Pairing of 10 active electrons in shells of a circular disc: quasi-spin bounds

Above one frozen level, the model keeps five levels at ε = 0, 1.1, 1.5, 2.6, 3.4 (in model units), with room for Ω = 2, 2, 1, 2, 2 time-reversed pairs. All 10 electrons are paired (seniority 0). With p_j pairs in level j, and S₊ = Σ S_j₊ creating a pair in any state,
H = 2.2 p₂ + 3 p₃ + 5.2 p₄ + 6.8 p₅ − G S₊S₋, G = 0.4.
Bound the lowest energy E in this sector.

Bounds are rounded outwards (lower ones down, upper ones up), and the terms that go into them to the safe side. Gaps come from the printed numbers, unless stated otherwise.

The levels are quasi-spins 1, 1, 1/2, 1, 1, with S_j₊S_j₋ = p_j(Ω_j − p_j + 1). The Fermi sea p = (2, 2, 1, 0, 0) gives E ≤ 7.4 − 0.4·(2·1 + 2·1 + 1·1) = 5.4. The total quasi-spin is ≤ 9/2, so its Casimir gives S₊S₋ ≤ 5·5 = 25 and E ≥ 7.4 − 0.4·25 = −2.6. The state φ that attains 25 fills each level to 5/9, and has energy (5/9)·31.4 − 10 ≤ 7.445.

Schur complement. The state φ draws 5 of 9 places without replacement, so its energy variance is (5·4/8)·[165.24/9 − (31.4/9)²] ≤ 15.4692. Orthogonal to φ the quasi-spin is ≤ 7/2, so S₊S₋ ≤ 4·4 and H ≥ 7.4 − 0.4·16 = 1. With φ's energy rounded down, the lower root of (7.4444 − E)(1 − E) = 15.4692 gives E ≥ −0.863.

Pair vibrations (RPA). Close the lowest three levels, with five pairs and energy 7.4. Let b = S_j₋/√Ω_j above and S_j₊/√Ω_j below. Then b†b is at most the number of excitations and [b, b†] ≤ 1, so Bogoliubov's sum of squares for true bosons, if stable, still bounds H from below. Give the bosons the coupling 0.19, and bound the other 0.21 of G by the Casimir. The modes solve
2/z + 2/(z − 2.2) + 1/(z − 3) + 2/(5.2 − z) + 2/(6.8 − z) = 1/0.19.
At z = 3.7092 the left side is at most 0.53920 + 1.32521 + 1.41004 + 1.34157 + 0.64709 < 1/0.19, so this chemical potential is stable, and the roots below that are ≤ 0.334, 2.5615 and 3.7092. Their shifts from the closed levels give the zero-point energy, so E ≥ 7.4 − (0.334 − 0) − (2.5615 − 2.2) − (3.7092 − 3) − 0.21·25 ≥ 0.745.

Two-level pieces. Write H as a sum of four pieces, each with one step of the spectrum and a share of G, so that E is at least the sum of their minima. With q pairs above level k, a piece is tridiagonal in q, for two quasi-spins that Perron–Frobenius makes maximal.
k | piece | quasi-spins | q | lowest ≥
1 | 2.2 q − 0.032 S₊S₋ | 1, 7/2 | 3 to 5 | 6.0409
2 | 0.8 q − 0.072 S₊S₋ | 2, 5/2 | 1 to 5 | −0.1541
3 | 2.2 q − 0.228 S₊S₋ | 5/2, 2 | 0 to 4 | −2.3154
4 | 1.6 q − 0.068 S₊S₋ | 7/2, 1 | 0 to 2 | −1.1160
Piece 1 has diagonal (6.056, 8.224, 10.52) and off-diagonal −0.032·(√32, √30). Shifted by −6.0409, its pivots are 0.0151, 0.0130, 2.1 > 0.
Piece 2 has diagonal (0.152, 0.592, 1.32, 2.336, 3.64) and off-diagonal −0.072·(√32, √54, √48, √20). Shifted by 0.1541, its pivots are 0.306, 0.204, 0.103, 0.0728, 2.4 > 0.
Piece 4 has diagonal (−1.02, 0.376, 2.044) and off-diagonal −0.068·(√30, √32). Shifted by 1.1160, its pivots are 0.0960, 0.0470, 0.012 > 0.
Summing all four, E ≥ 2.455.

Barta. No off-diagonal element of H is positive, so E is at least the least local energy Hψ/ψ of any ψ > 0. With the amplitude Π x_j^p_j on each placement of the 5 pairs, Hψ/ψ = Σ 2ε_j p_j − G[5 + (Σ p_j/x_j)(Σ (Ω_j − p_j) x_j)]. For x = 1, 0.73, 0.66, 0.29, 0.27, the five lowest of the 35 fillings p and the highest are
(2, 2, 1, 0, 0): 7.4 − 0.4·(5 + 6.2549·1.12) ≥ 2.597
(2, 1, 0, 2, 0): 12.6 − 0.4·(5 + 10.2665·1.93) ≥ 2.674
(2, 2, 0, 1, 0): 9.6 − 0.4·(5 + 8.1881·1.49) ≥ 2.719
(1, 0, 0, 2, 2): 24 − 0.4·(5 + 15.304·3.12) ≥ 2.900
(0, 1, 0, 2, 2): 26.2 − 0.4·(5 + 15.6739·3.39) ≥ 2.946
(0, 2, 1, 0, 2): 21 − 0.4·(5 + 11.6623·2.58) ≥ 6.964
So E ≥ 2.597.

The projected BCS state (S₁₊ + 0.63 S₂₊ + 0.51 S₃₊ + 0.22 S₄₊ + 0.15 S₅₊)⁵|0⟩/5! has a squared norm of about 0.118, the t⁵ coefficient of (1 + t)² (1 + 0.3969 t)² (1 + 0.2601 t) (1 + 0.0484 t)² (1 + 0.0225 t)². It has ⟨p⟩ ≈ 1.85, 1.64, 0.739, 0.514, 0.259 and, from unrounded values, Σ 2ε_j⟨p_j⟩ ≤ 10.25927 and ⟨S₊S₋⟩ ≥ 16.78371, so E ≤ 10.25927 − 0.4·16.78371 ≤ 3.5458. Barta's least and greatest local energies Hψ/ψ for a converged ψ > 0 (35 components, 20 ms) give 3.5190 ≤ E ≤ 3.5191, with ⟨p⟩ ≈ 1.85, 1.65, 0.743, 0.506, 0.251. That upper bound is a gain of 1.8809 on the sea, of which this projected state misses 1.4%.

The column G = 0.4 gives the gap from each lower bound above to 3.5191, as a share of that gain. The other two use their own gains, and retuned, unrounded bounds.
method | G = 0.1 | G = 0.4 | G = 1.6 | time
Casimir | 3172% | 325% | 39% | <1 ms
Schur | 4087% | 233% | 5.4% | <1 ms
bosons | 10% | 147% | 24% | 0.1 s
two-level pieces | 119% | 57% | 2.3% | 50 ms
Barta | 210% | 49% | 2.1% | 30 ms